Lehmann's bounds on four ¹A′ levels of Li₂H⁵⁺ (isosceles triangle with apex angle 90°, R = 0.6 bohr)

Two electrons move in the continuum around fixed nuclei: Li(1) and H are each a distance R from Li(2), at an angle of 90°, where R = 0.6. In atomic units Ĥ = h₁ + h₂ + 1/r₁₂, with h = −∇²/2 − 3/r_Li(1) − 3/r_Li(2) − 1/r_H. Energies omit the nuclear repulsion, 3/0.6 + 9/0.6 + 3/0.8485 ≈ 23.536. The point group is Cs, with Li(1) at (0.35, 0, 0), Li(2) at (−0.23, −0.15, 0) and H at (−0.37, 0.44, 0). In the sector ¹A′ (totally symmetric), the levels are E₀ ≤ E₁ ≤ …, with each multiplet counted once. Enclose the lowest few together.

Energy bounds are rounded outwards (lower ones and ρ down, upper ones up), and certified gaps are rounded up. Heights above E₀ and their percentages come from the printed bounds.

The states of h below −1.93 are counted by the eigenvalues above 1 of its Birman–Schwinger kernel. Expanding that in 1518 Sturmians, with a bound on the rest, shows that eigenvalue number 15 is at most 0.923, so there are only 14: 10×a′ + 4×a″. Gaussian orbitals |i⟩ approximate those, and 6×a′ + 3×a″ more allow for correlation. Bounds on their residuals prove h ≥ Σ eᵢ|i⟩⟨i| − 1.93(1 − P), where P projects on all 23. These are the main ones used below, with their radius about the centre of charge, their mean inverse distance from each kind of centre (which shows where they sit) and their e:

orbital | √⟨r²⟩ | ⟨1/r_Li(1)⟩ | ⟨1/r_Li(2)⟩ | ⟨1/r_H⟩ | e
1a′ | 0.488 | 2.59 | 2.82 | 1.55 | −11.890
2a′ | 0.706 | 2.36 | 2.12 | 1.37 | −7.177
3a′ | 0.915 | 1.25 | 1.41 | 1.68 | −5.419
4a′ | 1.3 | 1.00 | 1.08 | 0.83 | −4.159
5a′ | 1.7 | 0.91 | 0.85 | 0.80 | −2.980
6a′ | 1.5 | 0.85 | 0.85 | 0.85 | −2.851
7a′ | 1.7 | 0.82 | 0.78 | 0.74 | −2.787

Without repulsion a configuration has its bare energy, the sum of its e. A state with an electron outside P is only known to lie above −11.890 − 1.93 = −13.820, a ceiling on every bound from these orbitals. Bazley's projection restores part of the repulsion: by Cauchy–Schwarz, 1/r₁₂ is at least the operator that is (Q r₁₂ Q)⁻¹ on a set Q of configurations and 0 elsewhere, so that replacement lowers every level.

Alone in Q, a configuration is lifted by 1/⟨r₁₂⟩, which is less than its true ⟨1/r₁₂⟩, while the others stay at their bare energies. The lowest few are:

sector | configuration | bare | ⟨r₁₂⟩ | bare + 1/⟨r₁₂⟩ | ⟨1/r₁₂⟩
¹A′ | (1a′)² | −11.890 − 11.890 = −23.780 | 0.6233 | −22.18 | 2.11
¹A′ | 1a′ 2a′ | −11.890 − 7.177 = −19.067 | 0.6474 | −17.52 | 2.11
¹A′ | 1a′ 3a′ | −11.890 − 5.419 = −17.309 | 0.9004 | −16.20 | 1.46
¹A′ | 1a′ 4a′ | −11.890 − 4.159 = −16.049 | 1.308 | −15.28 | 1.06
¹A′ | 1a′ 5a′ | −11.890 − 2.980 = −14.870 | 1.639 | −14.26 | 0.831
¹A′ | 1a′ 6a′ | −11.890 − 2.851 = −14.741 | 1.480 | −14.07 | 0.844
¹A′ | 1a′ 7a′ | −11.890 − 2.787 = −14.677 | 1.598 | −14.05 | 0.793

That projection supplies a ρ ≤ Eₙ. Take the lowest n Ritz functions ψ of K correlated Gaussians, with upper bounds λ and residuals r = (Ĥ − λ)ψ. If their matrix of (Ĥ − x)(Ĥ − ρ) has k negative eigenvalues, then at least k levels lie between x and ρ, so Eₙ₋ₖ > x. That is Lehmann's bound. Even with half its kinetic energy, h is certified to stay above −16.8. So with T the electrons' kinetic energy and any s > 0, Ĥ + c ≥ (T + s)/2 for c = 33.6 + s/2. Dividing the product by Ĥ + c gives a weighted bound, in which (ρ + c)μ takes the place of ‖r‖² when x is near λ, for a certified μ ≥ 2⟨r|(T + s)⁻¹|r⟩. For comparison, "one by one" estimates the gap from applying that to single functions from the top down, each taking as its ρ the better of the result for the level above and Bazley's bound on it.

¹A′ has 16·17/2 (a′⊗a′) + 7·8/2 (a″⊗a″) = 164 configurations. With Q made from the lowest orbitals:

orbitals | size of Q | E₀ ≥ | E₁ ≥ | E₂ ≥ | E₃ ≥ | E₄ ≥
1 | 1 | −22.176 | −19.067 | −17.309 | −16.049 | −14.870
2 | 3 | −22.132 | −17.522 | −17.309 | −16.049 | −14.870
3 | 6 | −22.118 | −17.521 | −16.190 | −16.049 | −14.870
4 | 7 | −22.111 | −17.521 | −16.190 | −16.049 | −14.870
6 | 16 | −22.064 | −17.475 | −16.186 | −15.237 | −14.741
9 | 31 | −22.062 | −17.453 | −16.177 | −15.233 | −14.497
14 | 65 | −22.045 | −17.452 | −16.135 | −15.202 | −14.224
18 | 106 | −22.016 | −17.311 | −16.110 | −15.192 | −14.151
23 | 164 | −21.900 | −17.259 | −16.015 | −15.108 | −14.142

Take n = 4, ρ = −14.142, s = 10 and c = 38.6. In brackets is each Ritz value's gap to its weighted lower bound, with both rounded outwards:

K | λ₀ | λ₁ | λ₂ | λ₃ | seconds
8 | −21.369 (8.353) | −16.390 (8.665) | −14.984 (8.926) | −14.768 (8.090) | 0.5
16 | −21.648 (0.875) | −16.908 (4.729) | −15.654 (5.314) | −14.900 (4.721) | 1
32 | −21.736 (0.269) | −17.049 (0.953) | −15.865 (2.010) | −15.013 (2.110) | 2.1
64 | −21.764 (0.068) | −17.095 (0.212) | −15.931 (0.469) | −15.050 (0.657) | 5.4
128 | −21.771 (0.011) | −17.105 (0.039) | −15.945 (0.095) | −15.060 (0.121) | 15
256 | −21.7727 (0.0016) | −17.1068 (0.0065) | −15.948 (0.013) | −15.062 (0.018) | 56

At K = 256, the certified gaps compare with the estimates from the matrix's diagonal alone:

level | ‖r‖²/(ρ − λ) | unweighted gap | μ(ρ + c)/(ρ − λ) | weighted gap | one by one
E₀ | 3.87/7.6307 ≈ 0.51 | 0.55 | 0.000469·24.458/7.6307 ≈ 0.0015 | 0.0016 | 0.0022
E₁ | 4.10/2.9648 ≈ 1.4 | 1.5 | 0.000775·24.458/2.9648 ≈ 0.0064 | 0.0065 | 0.015
E₂ | 2.61/1.806 ≈ 1.4 | 1.8 | 0.000927·24.458/1.806 ≈ 0.013 | 0.013 | 0.025
E₃ | 2.47/0.920 ≈ 2.7 | 2.4 | 0.000631·24.458/0.920 ≈ 0.017 | 0.018 | 0.017

level | leading configurations (uncertified) | best enclosure | height above E₀
E₀ | (1a′)² 99% | [−21.7743, −21.7727] | —
E₁ | 1a′ 2a′ 97% | [−17.1133, −17.1068] | [4.6594, 4.6675] (±0.087%)
E₂ | 1a′ 3a′ 97% | [−15.961, −15.948] | [5.8117, 5.8263] (±0.13%)
E₃ | 1a′ 4a′ 96% | [−15.080, −15.062] | [6.6927, 6.7123] (±0.15%)